A ring of 17 squares around 1/4 of a flux quantum

· A · · · ·
· B C D E F
· G ○ ○ H ·
I J K L M ·
· N O P Q ·

A flux f = 1/4 threads the hole ○, and the lettered unit squares are field-free, with Neumann walls. Bound the lowest eigenvalue λ₁ of the continuum magnetic Laplacian.

Bounds, including those on the difference between two levels, are rounded outwards (lower ones down, upper ones up). Gaps and that difference come from the printed bounds.

For an upper bound, let ψ have constant modulus, and let its phase change only across the strips from the hole to the outside: C, D, G and H of length 1; KO and LP of length 2. They add like resistors, to Σ1/length = 5, so λ₁ ≤ (π/2)²/(17×5) ≤ 0.0291.

From below, split ψ into its means on the squares and a remainder, which costs at least π². That gives 1/λ₁ ≤ 1/a + 1/π², where a is the lowest level of the squares' graph Laplacian, with the phase π/2 on JK and NO. Less 0.016, that matrix has these Gaussian pivots:

square | neighbours | diagonal | pivot
A | B | 0.984 | 0.984
B | A C G | 2.984 | 1.968
C | B D | 1.984 | 1.476
D | C E | 1.984 | 1.306
E | D F H | 2.984 | 2.219
F | E | 0.984 | 0.533
G | B J | 1.984 | 1.152
H | E M | 1.984 | 1.111
I | J | 0.984 | 0.984
J | G I K N | 3.984 | 2.067
K | J L O | 2.984 | 2.500
L | K M P | 2.984 | 2.584
M | H L Q | 2.984 | 1.679
N | J O | 1.984 | 1.383
O | K N P | 2.984 | 1.408
P | L O Q | 2.984 | 1.349
Q | M P | 1.984 | 0.00069

All 17 are positive, so a > 0.016 and λ₁ ≥ 0.0159. On Crouzeix–Raviart triangles of diameter h:

h | edges | Liu's bound | linear Ritz | gap/Ritz | time
1 | 116 | 0.0176 | 0.0220 | 20% | 10 ms
1/2 | 436 | 0.0186 | 0.0205 | 9.3% | 20 ms
1/4 | 1688 | 0.01917 | 0.01988 | 3.6% | 40 ms
1/8 | 6640 | 0.01937 | 0.01966 | 1.5% | 0.2 s

Given Liu's bound on a higher level, Lehmann–Goerisch with quartic elements encloses two.

f | graph bound | given | λ₁ | λ₂ | strips' bound
1/12 | 0.00180 | λ₃ ≥ 0.334 | 0.002209 to 0.002210 | 0.2476 to 0.2477 | π²/3060 ≤ 0.00323
1/6 | 0.00721 | λ₃ ≥ 0.369 | 0.008780 to 0.008782 | 0.2127 to 0.2128 | π²/765 ≤ 0.0130
1/4 | 0.0159 | λ₃ ≥ 0.403 | 0.01951 to 0.01952 | 0.1780 to 0.1781 | π²/340 ≤ 0.0291
1/3 | 0.0277 | λ₃ ≥ 0.433 | 0.03388 to 0.03389 | 0.1459 to 0.1460 | 4π²/765 ≤ 0.0517
5/12 | 0.0409 | λ₃ ≥ 0.454 | 0.05016 to 0.05017 | 0.1187 to 0.1188 | 5π²/612 ≤ 0.0807
1/2 | 0.0488 | λ₃ ≥ 0.462 | 0.06003 to 0.06004 | 0.1052 to 0.1053 | π²/85 ≤ 0.117

At f = 1/2 they avoid crossing by 0.0451 to 0.0453, and the lower quartic state has these probabilities, in percent and uncertified:

  · 2.4   ·   ·   ·   ·
  · 2.7 0.7 0.2 1.6 2.2
  · 5.4   ○   ○ 3.9   ·
9.1 8.6 9.2 8.7 7.3   ·
  · 9.8 9.8 9.5 8.9   ·